Lower bounds from smaller clusters, for charges (+3, +3, −2, −4) of masses (3, 3, 3, 1)

Four point charges move in continuous three-dimensional space, with H = Σ pᵢ²/2mᵢ + Σᵢ<ⱼ qᵢqⱼ/rᵢⱼ and ħ = 1. Particles 1 to 4 have charges +3, +3, −2, −4 and masses 3, 3, 3, 1. E is the bottom of the spectrum, at zero total momentum, with identical particles symmetric in space. Labels such as 13 name groups of particles. Bound E by splitting H.

Bounds are rounded outwards (lower ones down, upper ones up). Gaps, and percentages of them, come from the printed numbers.

If H is split into pieces, E is at least the sum of their ground energies. An attraction −g/r with kinetic energy νk²/2, where the momentum k is conjugate to the separation, has the ground energy −g²/(2ν). An isolated pair has ν = 1/mᵢ + 1/mⱼ:
attracting pairs | g | ν | energy alone
13, 23 | 6 | 2/3 | −27
14, 24 | 12 | 4/3 | −54

Drop the repulsions (12, 34) and divide each particle's kinetic energy equally among its attractions. Rounded down, the pairs get ν₁₃ = ν₂₃ = 1/3; ν₁₄ = ν₂₄ = 2/3, so E ≥ −½[2 × 36/(1/3) + 2 × 144/(2/3)] = −324.00. Tuning the shares was found to gain under 1%.

At zero total momentum p₁ can be eliminated, and any combination Σcₙpₙ with cⱼ − cᵢ = 1 (and c₁ = 0) is conjugate to the separation of i and j. A semidefinite program picks
k₁₃ = 0.531p₂ + p₃ + 0.35p₄, ν₁₃ = 0.453
k₁₄ = 0.459p₂ + 0.302p₃ + p₄, ν₁₄ = 0.975
k₂₃ = −0.531p₂ + 0.469p₃ − 0.181p₄, ν₂₃ = 0.453
k₂₄ = −0.459p₂ − 0.156p₃ + 0.541p₄, ν₂₄ = 0.975
To three decimals, Σνk² is 0.666p₂² + 0.665p₃² + 1.331p₄² + 0.665p₂·p₃ + 0.666p₂·p₄ + 0.665p₃·p₄, and twice the kinetic energy is 0.667p₂² + 0.667p₃² + 1.333p₄² + 0.667p₂·p₃ + 0.667p₂·p₄ + 0.667p₃·p₄. Unrounded, the latter minus the former is positive semidefinite. So E ≥ −½[2 × 36/0.453 + 2 × 144/0.975] ≥ −227.17.

A triple can also keep part of a repulsion. Each takes a positive part of the kinetic form, which fixes its three ν (rounded here, with their shares of the isolated values; the rest of each is spent in triples that lack that pair). Its energy is at least inf (hφ)/φ for its Hamiltonian h and any φ > 0 (Barta). Here log φ is a polynomial of 255 terms in compactified distances, and Bernstein expansions verify the infimum. With optimized shares:
134 (and likewise 234): potential −3.78/r₁₃ − 3.84/r₁₄ + 4/r₃₄, with ν₁₃ = 0.3720 (56%), ν₁₄ = 0.3800 (29%), ν₃₄ = 0.0617 (4.6%). Its pair 14 alone would have −19.40, and the triple is above −20.711.
123: potential −2.22/r₁₃ − 2.22/r₂₃ + 1.89/r₁₂, with ν₁₃ = 0.2545 (38%), ν₂₃ = 0.2545 (38%), ν₁₂ = 0.0201 (3.0%). Its pair 13 alone would have −9.683, and the triple is above −12.334.
124: potential −8.16/r₁₄ − 8.16/r₂₄ + 7.11/r₁₂, with ν₁₄ = 0.9276 (70%), ν₂₄ = 0.9276 (70%), ν₁₂ = 0.0806 (12%). Its pair 14 alone would have −35.89, and the triple is above −44.849.
So E ≥ −2 × 20.711 − 12.334 − 44.849 ≥ −98.61.

From above, 200 correlated Gaussians give E ≤ −88.62, in ball arithmetic. Relative to that energy:
pieces | E ≥ | gap | seconds
pairs, equal shares | −324.00 | 266% | –
pairs, mixed momenta | −227.17 | 156% | 0.02
triples | −98.61 | 11% | 39
Thus −98.61 ≤ E ≤ −88.62, from the row for triples. Triples close 93% of the gap that pairs leave.

The rest is uncertified. The triples' own trial energies add up to −98.27, so up to about 3.4% of their gap comes from bounding them, and the rest from the splitting. With the repulsions dropped, the best triples would give about −219. In the Gaussian state the repulsion is 41.7 (12) and 35.3 (34), or 56% of the pairs' gap of 138.55. Each triple's mean in that state exceeds its bound. The last column is the loss, relative to |E|, of the best splitting without that triple and its copies.
triple | mean | excess, over all copies | loss without it
134 (×2) | −17.848 | 5.726 | 48%
123 | −10.972 | 1.362 | 2.3%
124 | −41.957 | 2.892 | 48%

The relaxations' optimal ⟨1/r⟩, beside the Gaussian state's:
pairs | coupling | pairs' optimum | triples' optimum | Gaussians
12 | +9 | dropped | 4.4 | 4.63
13, 23 | −6 | 13.2 | 7.4 | 6.66
14, 24 | −12 | 12.3 | 7.4 | 7.26
34 | +8 | dropped | 3.8 | 4.41